A donor in an oblate valley

The masses along x, y and z are 1, 1 and 0.2. In effective atomic units H = ½p_x² + ½p_y² + 2.5p_z² − 1/r. Enclose E, the second level with L_z = m = 1 and odd parity under z → −z, in the 3D continuum.

Bounds are rounded outwards (lower ones down, upper ones up), and each ε up to which W ≥ 0 is proved is rounded down. Gaps and percentages come from the printed numbers.

Lowering every inverse mass to 1 leaves a Coulomb level with n = 4, so E ≥ −1/(2·1·4²) ≥ −0.03125.

To prove E ≥ ε, show that H − ε has at most one negative eigenvalue. For a share t of the kinetic energy, write H − ε = [t(p² + λ²)/2 − 1/r] + W. The bracket is diagonal in the Sturmians, which are Coulomb functions with the common exponent λ and ⟨1/r⟩ = 1. Its entries are tλn − 1, with n = radial nodes + ℓ + 1, so only the first few are negative. W is a sum of squares ‖Xψ‖². Projecting each Xψ on a few Sturmians can only lower it, and leaves a finite matrix (Bazley–Fox).

Take t = 1, λ = 0.19 and ε = −0.01806, so that W = 2p_z² + 0.00001. Drop the last term, which is positive. Let c₁ to c₉ be ψ's coefficients on (nℓ) = 3d, 4d, 5d, 5g, 6d, 6g, 7d, 7g, 7i. The bracket is nonnegative on all others, and on these it gives
  −0.43c₁² − 0.24c₂² − 0.05c₃² − 0.05c₄² + 0.14c₅² + 0.14c₆² + 0.33c₇² + 0.33c₈² + 0.33c₉².
Projected on n ≤ 6, the term in p_z² adds
  0.4864(c₁ + (31√6/192)c₂ − 0.03410c₃ − 0.6960c₄ − (√14/56)c₅ − (5√35/112)c₆ − (√14/112)c₇ − 0.1032c₈)²
  + 0.5522(c₂ + 0.4656c₃ + (2√21/217)c₄ − (8√21/217)c₅ − 0.6678c₆ − (4√21/217)c₇ − 0.2610c₈)²
  + 0.5674(c₃ + (√6/27)c₄ + (5√6/36)c₅ + (√15/81)c₆ − (2√6/27)c₇ − 0.5607c₈)²
  + 0.6333(c₄ + (√10/30)c₆ − (2√55/165)c₈ − (√77/11)c₉)²
  + 0.4071(c₅ + (2√10/45)c₆ + (2/3)c₇ + (2√55/45)c₈)²
  + 0.2463(c₆ + (√22/11)c₈ + 0.2162c₉)²
  + 0.1900(c₇)²
  + 0.1900(c₈)²
  + 0.1900(c₉)².
The sum has the diagonal 0.0564, 0.388, 0.638, 0.825, 0.631, 0.683, 0.724, 0.835, 0.935. Eliminating c₉ down to c₁ gives the pivots 0.935, 0.830, 0.693, 0.628, 0.527, 0.516, 0.369, 0.058, −0.326. With only one negative pivot, E ≥ −0.01806.

Now every square is projected on n ≤ N + 1 and ℓ ≤ max ℓ + 1. The upper bound is Rayleigh–Ritz's on n ≤ N, with its own λ, and both are checked in interval arithmetic.
N | max ℓ | functions | λ | t | lower | upper | gap/binding | seconds, given λ
4 | 3 | 2 | 0.2 | 0.87 | −0.0177 | −0.0113 | 0.44 | 0.07
5 | 4 | 4 | 0.15 | 0.99997 | −0.0164 | −0.0122 | 0.29 | 0.07
7 | 6 | 9 | 0.2 | 0.75 | −0.01521 | −0.01410 | 0.075 | 0.08
9 | 8 | 16 | 0.2 | 0.74 | −0.014804 | −0.01455 | 0.017 | 0.09
12 | 11 | 30 | 0.2 | 0.73 | −0.0147175 | −0.014698 | 0.0013 | 0.09
16 | 12 | 54 | 0.2 | 0.73 | −0.0147107 | −0.0147083 | 1.6e-4 | 0.1
22 | 14 | 98 | 0.2 | 0.73 | −0.01470978 | −0.01470948 | 2.0e-5 | 0.1
30 | 17 | 168 | 0.2 | 0.73 | −0.014709672 | −0.014709632 | 2.7e-6 | 0.2
42 | 21 | 310 | 0.3 | 0.32 | −0.01470965699 | −0.01470965620 | 5.4e-8 | 0.3
The binding energy obeys 0.01470965620 ≤ −E ≤ 0.01470965699, and relative gaps use its lower end. The earlier lower bounds fall short of the best upper one by 112% (heaviest mass) and 23% (the worked projection).

At N = 22 and ε = −0.01470978, W = 0.135(p_x² + p_y²) + 2.135p_z² + 0.00010978. Without the term in p_x² + p_y², the bound is −0.0171; without p_z², the bound is −0.036.

Keeping only the lowest angular momenta, at N = 22 and the same λ, with t searched afresh:
max ℓ | its weight in ψ at N = 42 (uncertified) | lower | upper
2 | 0.8222 | −0.0169 | −0.0115
4 | 0.1426 | −0.01546 | −0.01380
6 | 0.0288 | −0.01488 | −0.01449
8 | 0.0054 | −0.014738 | −0.014666
10 | 8.9e-4 | −0.0147140 | −0.0147022

At N = 22 and λ = 0.2, a small t leaves more Sturmians with tλn < 1, and a large t makes W ≥ 0 fail sooner:
t | 1/(tλ) | W ≥ 0 is proved up to ε = | lower
0.07 | 71.4 | −0.00140 | none found
0.2 | 25.0 | −0.00400 | none found
0.4 | 12.5 | −0.00800 | −0.01470989
0.73 | 6.85 | −0.01460 | −0.01470978
0.86 | 5.81 | −0.01720 | −0.01721

The best Ritz function's moments (uncertified) are ⟨1/r⟩ ≈ 0.0294, ⟨x² + y²⟩ ≈ 961, ⟨z²⟩ ≈ 1230, ⟨p_x² + p_y²⟩ ≈ 0.0142 and ⟨p_z²⟩ ≈ 0.00305.

Other levels, bounded the same way:
sector | level | lower | upper | level − E ≥ | ≤
m = 0, even in z | 1 | −0.269355 | −0.269334 | −0.254646 | −0.254624
m = 0, odd in z | 1 | −0.042784 | −0.042782 | −0.028075 | −0.028072
m = 1, even in z | 1 | −0.083655 | −0.083650 | −0.068946 | −0.068940
m = 1, odd in z | 1 | −0.024572 | −0.024570 | −0.009863 | −0.009860

Varying the mass along z:
mass along z | binding at least | at most
0.06 | 0.007465 | 0.007466
0.14 | 0.012171 | 0.012173
0.2 | 0.014709 | 0.014710
0.28 | 0.017439 | 0.017440